The saturation field of the spin-1 XX sawtooth chain with biquadratic exchange

Each cell n ∈ ℤ has spins aₙ and bₙ of length 1 (ħ = 1), and

H = H₀ − h Sᶻ_total, with H₀ = Σₙ [aˣₙbˣₙ + aʸₙbʸₙ + bˣₙaˣₙ₊₁ + bʸₙaʸₙ₊₁ − (aˣₙaˣₙ₊₁ + aʸₙaʸₙ₊₁) − (aₙ·bₙ)² − (bₙ·aₙ₊₁)²].

Bracket h_sat, the least h at which the polarized state is a ground state.

Bounds and percentage ranges are rounded outwards (lower ends down, upper ends up), but values after ≈ are rounded to the nearest. Excesses come from the printed numbers.

The polarized state has ⟨H₀⟩ = −2 per cell. A magnon (one spin lowered by a step) of momentum k costs an eigenvalue of h + T, where the Hermitian matrix T has

T_aa = −2 cos k, T_bb = 0, T_ab = 1 + e^(−ik).

With u = cos k, det(h + T) = h² − 2uh − 2u − 2. This is h² − 2h − 4 at k = 0 and h(h + 2) at k = π. Over all k, the largest root in h occurs at k = 0. Below it a magnon lowers the energy, so h_sat ≥ h₁ = 1 + √5 ≈ 3.23607.

N magnons that change H₀ by E prove h_sat ≥ −E/N. A site named twice is lowered twice. On Bloch sums of the magnon pairs a₁a₁, a₁b₁, b₁b₁ and b₁a₂ with momentum 0, H₀ changes by [[−2, 2, −2, 2], [2, −1, 2, −1], [−2, 2, −2, 2], [2, −1, 2, −1]], with lowest level at most −7.1231, so h_sat ≥ 3.5615, above h₁. Each row below limits the span from the first magnon to the last, in sites ordered a₁, b₁, a₂, …, which cramps the larger N.

N | greatest span | states | momentum | mean span | h_sat ≥ | above h₁?
2 | 48 | 98 | 0 | 0.8 | 4.0228 | yes
3 | 24 | 648 | 0 | 5.2 | 3.8196 | yes
4 | 12 | 860 | 0 | 6.7 | 3.9690 | yes
5 | 8 | 756 | 0 | 5.9 | 3.7207 | yes
6 | 6 | 432 | 0 | 5.2 | 3.2965 | yes

The two magnons favour a₁a₁ (27%), b₁b₁ (20%) and a₁b₁ (17%), with the rest spread over other configurations.

From above, H is the sum of the translates of

K = aˣ₁bˣ₁ + aʸ₁bʸ₁ + bˣ₁aˣ₂ + bʸ₁aʸ₂ − (aˣ₁aˣ₂ + aʸ₁aʸ₂) − (a₁·b₁)² − (b₁·a₂)² − h[(1/2) (aᶻ₁ + aᶻ₂) + bᶻ₁],

whose polarized state lies below all its states with 1, 2, 3 and 4 magnons beyond h ≈ 3.236, 4.5314, 3.689 and 2.653 respectively (no larger number needs more than the highest of these), so h_sat ≤ 4.532. Longer runs of sites, and added terms that cancel between translates, give these upper bounds:

best cluster tried of each length | equal shares | best terms added | excess over 4.0228 | time
a₁b₁a₂ | 4.532 | 4.532 | 13% | 0.05 s
a₁…b₂ | 5.465 | 4.354 | 8.2% | 0.07 s
a₁…a₃ | 4.643 | 4.207 | 4.6% | 0.2 s
a₁…b₃ | 4.848 | 4.158 | 3.4% | 1 s

So 4.0228 ≤ h_sat ≤ 4.158, which exceeds h₁ by 24.3 to 28.5%. The lower bound comes from the row with N = 2 and greatest span 48, and the upper from the row a₁…b₃, by separate certificates that are not printed.

With coupling g on (aₙ·bₙ)² + (bₙ·aₙ₊₁)², and 2, 3 and 4 magnons kept within spans of only 32, 16 and 10 sites, which can understate or hide their binding:

g | h₁ | reached at | from 2 to 4 magnons | best upper bound on a₁…b₃
−0.25 | 1 + √5 ≈ 3.2361 | k = 0 | not needed | 3.2361
−0.5 | 1 + √5 ≈ 3.2361 | k = 0 | 3.2800 (N = 2) | 3.3714
−1.5 | 1 + √5 ≈ 3.2361 | k = 0 | 5.0765 (N = 2) | 5.1652
−2 | 1 + √5 ≈ 3.2361 | k = 0 | 6.2240 (N = 2) | 6.2826
−3 | 1 + √5 ≈ 3.2361 | k = 0 | 8.6188 (N = 2) | 8.6491